Width of the third band of the optical superlattice 2.5 cos 2x − 2.5 cos 6x

An atom on the infinite line has H = −d²/dx² + V with V = 2.5 cos 2x − 2.5 cos 6x, of period π, in recoil units. Bound the width of band 3, counting the lowest as 1.

Bounds are rounded outwards (lower ones down, upper ones up). Percentages, and bounds on the width for this V, come from the printed numbers.

V is even, so by Floquet theory gap n lies between the levels aₙ and bₙ that grow out of cos nx and sin nx. Band 3 runs from max(a₂, b₂) to min(a₃, b₃), and bounding all four as below shows that these are a₂ and a₃. Subdividing the period proves V ≥ v = −3.85, against −5 from the amplitudes alone.

a₂ is the second level among 1, cos 2x, cos 4x, …, where
V × 1 = 2.5 cos 2x − 2.5 cos 6x
V cos 2x = 1.25 − 1.25 cos 8x
V cos 4x = 1.25 cos 6x − 1.25 cos 10x
Twice the mean of f(H − E)g, for f and g up to cos 4x, is the matrix

  [−2E, 2.5, 0]
  [2.5, 4 − E, 0]
  [0, 0, 16 − E]

At E = 4.67 its pivots in Gaussian elimination (exact in sign) are −9.34, −0.000835 and 11.3. As two are negative, min–max gives a₂ < 4.67. On the omitted waves H − E ≥ q² + v − E, where q ≥ 6 is the wave number. So the Schur complement is at least the matrix minus Σ uuᵀ/(q² + v − E), with u each wave's column of couplings. For the lower bound take E = 4.63:

omitted | u | denominator
cos 6x | (−2.5, 0, 1.25) | 36 − 3.85 − 4.63 = 27.52
cos 8x | (0, −1.25, 0) | 64 − 3.85 − 4.63 = 55.52
cos 10x | (0, 0, −1.25) | 100 − 3.85 − 4.63 = 91.52

The entries that change are
(1, 1): −9.26 − 6.25/27.52 ≈ −9.487108
(1, 3): 0 + 3.125/27.52 ≈ 0.113554
(2, 2): −0.63 − 1.5625/55.52 ≈ −0.658143
(3, 3): 11.37 − 1.5625/27.52 − 1.5625/91.52 ≈ 11.296150

The pivots become −9.49, 0.000646 and 9.91. As only one is negative, a₂ ≥ 4.63.

a₃ is the second level among cos x, cos 3x, cos 5x, …, where
V cos x = 1.25 cos x + 1.25 cos 3x − 1.25 cos 5x − 1.25 cos 7x
V cos 3x = 1.25 cos x − 1.25 cos 3x + 1.25 cos 5x − 1.25 cos 9x
V cos 5x = −1.25 cos x + 1.25 cos 3x + 1.25 cos 7x − 1.25 cos 11x
Up to cos 5x the matrix is

  [2.25 − E, 1.25, −1.25]
  [1.25, 7.75 − E, 1.25]
  [−1.25, 1.25, 25 − E]

At E = 7.969 its pivots are −5.72, 0.0542 and −0.295. As two are negative, a₃ < 7.969. For the lower bound take E = 7.943:

omitted | u | denominator
cos 7x | (−1.25, 0, 1.25) | 49 − 3.85 − 7.943 = 37.207
cos 9x | (0, −1.25, 0) | 81 − 3.85 − 7.943 = 69.207
cos 11x | (0, 0, −1.25) | 121 − 3.85 − 7.943 = 109.207

The entries that change are
(1, 1): −5.693 − 1.5625/37.207 ≈ −5.734995
(1, 3): −1.25 + 1.5625/37.207 ≈ −1.208005
(2, 2): −0.193 − 1.5625/69.207 ≈ −0.215577
(3, 3): 17.057 − 1.5625/37.207 − 1.5625/109.207 ≈ 17.000698

The pivots become −5.73, 0.0569 and 0.137. As only one is negative, a₃ ≥ 7.943.

So 3.273 ≤ a₃ − a₂ ≤ 3.339. With other numbers of waves in each sector:

waves | a₂ | a₃ | uncertainty/width | time
2 | [4.630, 4.670] | [7.929, 8.021] | 4.0% | 10 ms
3 | [4.630, 4.670] | [7.943, 7.969] | 2.0% | 3 ms
4 | [4.633, 4.657] | [7.944, 7.966] | 1.4% | 20 ms
5 | [4.634746, 4.634762] | [7.945168, 7.945246] | 0.0028% | 13 ms
6 | [4.6347470, 4.6347545] | [7.9451713, 7.9451742] | 0.00031% | 3 ms

The width therefore lies in [3.3104168, 3.3104272], about 66% of the free value 9 − 4. Against a₃ ≈ 7.94517, the upper bound from three waves, 7.96813, is 0.02296 too high and the lower one, 7.94342, is 0.00175 too low. Using the smallest denominator throughout would leave it 0.02020 too low. Aronszajn's projection of V − v on the same waves leaves it 0.00136 too low.

A band's Wannier function is centred on x = 0 if its two edges have the same parity, and on π/2 otherwise (Kohn, Zak). Certified with up to 24 waves, and rounded outwards:

band | bottom | top | centre
1 | a₀ ≥ −0.748 | b₁ ≤ −0.478 | π/2
2 | a₁ ≥ 1.854 | b₂ ≤ 3.473 | π/2
3 | a₂ ≥ 4.634 | a₃ ≤ 7.946 | 0
4 | b₃ ≥ 10.243 | a₄ ≤ 15.905 | π/2
5 | b₄ ≥ 16.403 | a₅ ≤ 25.061 | π/2

Changing one amplitude:

amplitude of cos 6x | width of band 3
2.5 | [3.67, 3.68]
0 | [4.51, 4.52]
−1.25 | [3.91, 3.92]
−2.5 | [3.31, 3.32]
−5 | [2.31, 2.32]
−7.5 | [1.57, 1.58]